Anticommuting sets for the transverse-field Ising model on an infinite decorated chain of four sites per cell

Each site has a spin ½ with Pauli matrices X, Y, Z, and a string is a product of these. H is the sum of h over all shifts of the site numbers by multiples of 4. Enclose the ground-state energy per cell, e₀, for
  (a) h = −3Z₁Z₃ − 2Z₁Z₄ − 3Z₂Z₃ − 3Z₃Z₄ − 2Z₃Z₆ − 3X₁ − 3X₂ − 4X₃ − 3X₄
  (b) h = Z₁Z₃ + Z₁Z₄ + Z₂Z₃ + Z₃Z₄ + 2Z₃Z₆ − 2X₁ − 3X₂ − 4X₃ − 4X₄
  (c) h = −Z₁Z₃ + Z₁Z₄ + Z₂Z₃ − Z₃Z₄ − Z₃Z₆ − 2X₁ − 2X₂ − 2X₃ − 2X₄

Bounds are rounded outwards (lower ones down, upper ones up). Percentages come from the rounded numbers as printed.

(a) Giving each term its own lowest eigenvalue, e₀ ≥ −26. After averaging the state over shifts, a string and its shifts have the same mean. These terms anticommute:
  Z₁Z₃ with X₁, X₃
  Z₁Z₄ with X₁, X₄
  Z₂Z₃ with X₂, X₃
  Z₃Z₄ with X₃, X₄
  Z₃Z₆ with X₃, X₆
A sum Σ aP of mutually anticommuting strings squares to Σ a², so it is at least −√(Σ a²). Splitting the terms into such groups,
  −3X₁ − 3Z₁Z₃ ≥ −√(9 + 9) = −3√2
  −3X₂ − 3Z₂Z₃ ≥ −√(9 + 9) = −3√2
  −4X₃ − 3Z₃Z₄ ≥ −√(16 + 9) = −5
  −3X₄ − 2Z₁Z₄ ≥ −√(9 + 4) = −√13
  −2Z₃Z₆ ≥ −2
and e₀ ≥ −7 − 6√2 − √13 ≥ −19.0909.

Putting a = ⟨P⟩ gives Σ⟨P⟩² ≤ 1 on any such set. These inequalities can be added with weights, even where the sets overlap. The weighted sets
  3 × {Z₁Z₃, X₁}
  3 × {Z₂Z₃, X₂}
  2 × {Z₁Z₄, X₄}
  2 × {Z₃Z₄, X₃}
  1 × {Z₃Z₄, X₄}
  2 × {Z₃Z₆, X₃}
add up to 3⟨Z₁Z₃⟩² + 2⟨Z₁Z₄⟩² + 3⟨Z₂Z₃⟩² + 3⟨Z₃Z₄⟩² + 2⟨Z₃Z₆⟩² + 3⟨X₁⟩² + 3⟨X₂⟩² + 4⟨X₃⟩² + 3⟨X₄⟩² ≤ 13. By Cauchy–Schwarz, with each squared coupling divided by its coefficient in that sum,
  ⟨h⟩² ≤ 13·(9/3 + 4/2 + 9/3 + 9/3 + 4/2 + 9/3 + 9/3 + 16/4 + 9/3) = 338,
so e₀ ≥ −13√2 ≥ −18.3848.

For an upper bound, take these blocks side by side (unnormalized, with Z = 1 on ↑), repeated every four sites:
  3|↑⟩ + |↓⟩ on site 1, with ⟨X₁⟩ = 3/5, ⟨Z₁⟩ = 4/5
  3|↑⟩ + |↓⟩ on site 2, with ⟨X₂⟩ = 3/5, ⟨Z₂⟩ = 4/5
  5|↑⟩ + |↓⟩ on site 3, with ⟨X₃⟩ = 5/13, ⟨Z₃⟩ = 12/13
  3|↑⟩ + |↓⟩ on site 4, with ⟨X₄⟩ = 3/5, ⟨Z₄⟩ = 4/5
A term's mean is the product of its parts' means in the blocks. This gives ⟨h⟩ = −3·(4/5)·(12/13) − 2·(4/5)·(4/5) − 3·(4/5)·(12/13) − 3·(12/13)·(4/5) − 2·(12/13)·(4/5) − 3·(3/5) − 3·(3/5) − 4·(5/13) − 3·(3/5) = −5311/325 ≤ −16.3415.

Hence −18.3848 ≤ e₀ ≤ −16.3415, a gap of 13% of the trial energy's depth below the spectrum's mean (at 0). A ring of 12 sites gives −16.596 (uncertified).

(b) Term by term, e₀ ≥ −19. Grouping the terms,
  −2X₁ + Z₁Z₃ ≥ −√(4 + 1) = −√5
  −3X₂ + Z₂Z₃ ≥ −√(9 + 1) = −√10
  −4X₃ + 2Z₃Z₆ ≥ −√(16 + 4) = −2√5
  −4X₄ + Z₁Z₄ ≥ −√(16 + 1) = −√17
  Z₃Z₄ ≥ −1
and e₀ ≥ −1 − 3√5 − √10 − √17 ≥ −14.9936.

The weighted sets
  2 × {Z₁Z₃, X₁}
  2 × {Z₂Z₃, X₂}
  2 × {Z₁Z₄, X₄}
  2 × {Z₃Z₄, X₄}
  4 × {Z₃Z₆, X₃}
  1 × {Z₃Z₆, X₆}
add up to 2⟨Z₁Z₃⟩² + 2⟨Z₁Z₄⟩² + 2⟨Z₂Z₃⟩² + 2⟨Z₃Z₄⟩² + 5⟨Z₃Z₆⟩² + 2⟨X₁⟩² + 3⟨X₂⟩² + 4⟨X₃⟩² + 4⟨X₄⟩² ≤ 13. By Cauchy–Schwarz,
  ⟨h⟩² ≤ 13·(1/2 + 1/2 + 1/2 + 1/2 + 4/5 + 4/2 + 9/3 + 16/4 + 16/4) = 1027/5,
so e₀ ≥ −14.3318.

For an upper bound, take these blocks side by side, repeated every four sites:
  5|↑↑⟩ + 6|↑↓⟩ + 6|↓↑⟩ + 5|↓↓⟩ on sites 1 and 4, with ⟨X₁⟩ = ⟨X₄⟩ = 60/61, ⟨Z₁⟩ = ⟨Z₄⟩ = 0, ⟨Z₁Z₄⟩ = −11/61
  3|↑↑⟩ + 4|↑↓⟩ + 4|↓↑⟩ + 3|↓↓⟩ on sites 3 and 6, with ⟨X₃⟩ = ⟨X₆⟩ = 24/25, ⟨Z₃⟩ = ⟨Z₆⟩ = 0, ⟨Z₃Z₆⟩ = −7/25
This gives ⟨h⟩ = −11/61 + 2·(−7/25) − 2·(60/61) − 3·(24/25) − 4·(24/25) − 4·(60/61) ≤ −13.3619.

Hence −14.3318 ≤ e₀ ≤ −13.3619, a gap of 7.3% of the trial energy's depth below the spectrum's mean (at 0). A ring of 12 sites gives −13.563.

(c) Term by term, e₀ ≥ −13. Grouping the terms,
  −2X₁ − Z₁Z₃ ≥ −√(4 + 1) = −√5
  −2X₂ + Z₂Z₃ ≥ −√(4 + 1) = −√5
  −2X₃ − Z₃Z₄ ≥ −√(4 + 1) = −√5
  −2X₄ + Z₁Z₄ ≥ −√(4 + 1) = −√5
  −Z₃Z₆ ≥ −1
and e₀ ≥ −1 − 4√5 ≥ −9.9443.

The weighted sets
  4 × {Z₁Z₃, X₁}
  4 × {Z₂Z₃, X₂}
  1 × {Z₁Z₄, X₁}
  3 × {Z₁Z₄, X₄}
  2 × {Z₃Z₄, X₃}
  2 × {Z₃Z₄, X₄}
  3 × {Z₃Z₆, X₃}
  1 × {Z₃Z₆, X₆}
add up to 4⟨Z₁Z₃⟩² + 4⟨Z₁Z₄⟩² + 4⟨Z₂Z₃⟩² + 4⟨Z₃Z₄⟩² + 4⟨Z₃Z₆⟩² + 5⟨X₁⟩² + 5⟨X₂⟩² + 5⟨X₃⟩² + 5⟨X₄⟩² ≤ 20. By Cauchy–Schwarz,
  ⟨h⟩² ≤ 20·(1/4 + 1/4 + 1/4 + 1/4 + 1/4 + 4/5 + 4/5 + 4/5 + 4/5) = 89,
so e₀ ≥ −√89 ≥ −9.4340.

For an upper bound, start from the state with X₁ = X₂ = X₃ = X₄ = 1, repeated every four sites. With c = cos θ and s = sin θ, U = exp(iθG/2) has U†PU = cP + i·sPG if P anticommutes with G. Apply U, with all its repeats, in turn for
  G = Z₃Y₆, c₁ = 24/25, s₁ = 7/25
  G = Y₁Z₃, c₂ = 24/25, s₂ = 7/25
  G = Y₂Z₃, c₃ = 40/41, s₃ = −9/41
Only products of the fixed strings have nonzero means in the starting state, so ⟨Z₁Z₃⟩ = s₂ = 7/25, ⟨Z₁Z₄⟩ = ⟨Z₃Z₄⟩ = 0, ⟨Z₂Z₃⟩ = c₁s₃ = −216/1025, ⟨Z₃Z₆⟩ = s₁c₃ = 56/205, ⟨X₁⟩ = c₂ = 24/25, ⟨X₂⟩ = c₁c₃ = 192/205, ⟨X₃⟩ = c₁c₂c₃ = 4608/5125, ⟨X₄⟩ = 1. This gives ⟨h⟩ = −7/25 − 216/1025 − 56/205 − 2·(24/25) − 2·(192/205) − 2·(4608/5125) − 2 ≤ −8.3553.

Hence −9.4340 ≤ e₀ ≤ −8.3553, a gap of 13% of the trial energy's depth below the spectrum's mean (at 0). A ring of 12 sites gives −8.552.